Bose–Hubbard model on the square bilayer at filling 3/2

Each site of the infinite square bilayer (one layer directly above the other) holds any number of bosons, n = b†b. A site has 4 in-plane bonds and 1 interlayer bond.
H = −Σ_in-plane K_ij − 3 Σ_interlayer K_ij + Σ u_i, with K_ij = b_i†b_j + h.c. and u = 50n(n − 1).
Bound e, the lowest energy per site at mean density ⟨n⟩ = 3/2.

Bounds and percentage ranges are rounded outwards (lower ends down, upper ends up). Gaps and other percentages come from the printed numbers.

Anderson's bound writes H as a sum of overlapping cluster Hamiltonians h, each at least its lowest level. A chemical potential handles the density: replacing u by v = u − 90n shifts e by −135. Each h conserves N = Σ n, so small N can be diagonalized (levels at or near the minimum are rounded down, to certified floors). For the tail of large N, h is bounded by a sum of one-site floors, since ±K_ij ≤ n_i + n_j.
An in-plane bond has h = −K₁₂ + (1/7)(v₁ + v₂). On |2, 1⟩, |3, 0⟩ (symmetrized) it is [−184/7, −√3; −√3, 30/7]. For N = 0…4 the lowest levels are 0, −13.857, −25.989, −26.3836, −23.656. For whole n the floor is (50/7)n² − 21n ≥ 10n − 234/7 on each end, so h ≥ 10N − 468/7, which is at least −16.8572 from N = 5 on.
An interlayer bond has 3 times the h of an in-plane bond.
So e ≥ 135 + 2 × (−26.3836) + 1/2 × (−79.1508) ≥ 42.657.

For the star of bonds around a site, let h be 0.55u − 54.4n at the centre, plus the mean of 0.26u − 26.1n − 2K over its 4 in-plane neighbours, plus 0.19u − 19.2n − 1.5K for its interlayer neighbour. For N = 0…13 the lowest levels are 0, −54.485, −73.929, −80.794, −87.491, −94.03, −100.398, −103.429, −104.242, −104.5652, −104.499, −103.969, −101.498, −95.653. For whole n the floor is 27.5n² − 85.4n ≥ 5n − 70.8 on the centre, 3.25n² − 10.275n ≥ 5n − 17.55 on each of 4 tips and 9.5n² − 30.2n ≥ 5n − 32.4 on one tip, so h ≥ 5N − 173.4, which is at least −103.4 from N = 14 on. The stars add up to H with u replaced by u − 99.7n, so e ≥ 149.55 − 104.5652 ≥ 44.984.

Trial states bound e from above. The best Gutzwiller product of one-site states that was found has probabilities P(0), P(1), … ≈ 0.001, 0.501, 0.494, 0.004, <0.001, … with |⟨b⟩| = 0.81. From its unrounded amplitudes, on-site energy 50.535 and hopping −4.552 give e ≤ 45.983. Products of clusters of 2 sites, holding all the interlayer bonds, give 45.699. Those of 4 sites, holding 1/4 of the in-plane bonds and all the interlayer bonds, give 45.663.

In the table, a cluster's bonds first have equal weights within a class, each with its share of its ends. Then each u, n and bond gets its own weight. The chemical potential is optimized for every entry. Sectors up to the listed N are certified one by one, on symmetric states, which hold the lowest level by Perron–Frobenius. Gaps from the reweighted bounds to 45.663 are relative to T = 4.87, the size of the hopping energy in the cluster product.
clusters | sites | N ≤ | states in the largest sector | e ≥ (equal) | e ≥ (reweighted) | gap | seconds
bonds | 2, 2 | 24 | 13 | 42.657 | 42.657 | 62% | 0.4
4-rings | 4, 4 | 10 | 76 | 44.320 | 44.471 | 24% | 0.4
stars | 6 | 15 | 1333 | 44.994 | 44.998 | 14% | 1

For the stars, leaving the weights of n or of u unoptimized gives 44.995 or 44.994. With all weights free, also making equivalent sites agree on every P(n) up to n = 5 adds nothing visible. At the reweighted optimum (44.998) the 6-site cluster has N = 9, and P(n) ≈ 0.002, 0.500, 0.494, 0.004, <0.001, … on a site of degree 5, against 0.001, 0.501, 0.494, 0.004, <0.001, … in the cluster product. Thus 44.998 ≤ e ≤ 45.663, and the Gutzwiller bound is too high by 6.5% to 21% of T.

With the hopping scaled by s, using reweighted stars:
s | e ≥ | Gutzwiller e ≤ | its largest |⟨b⟩|
1/4 | 48.863 | 49.094 | 0.73
1/2 | 47.646 | 48.124 | 0.76
3/4 | 46.356 | 47.088 | 0.78
5/4 | 43.575 | 44.811 | 0.83
3/2 | 42.093 | 43.572 | 0.85
2 | 38.960 | 40.900 | 0.89
As e is concave in s, the true hopping energy at s = 1 is at least (38.96 − 45.663)/1 = −6.703 and at most (45.663 − 48.863)/0.75 < −4.266.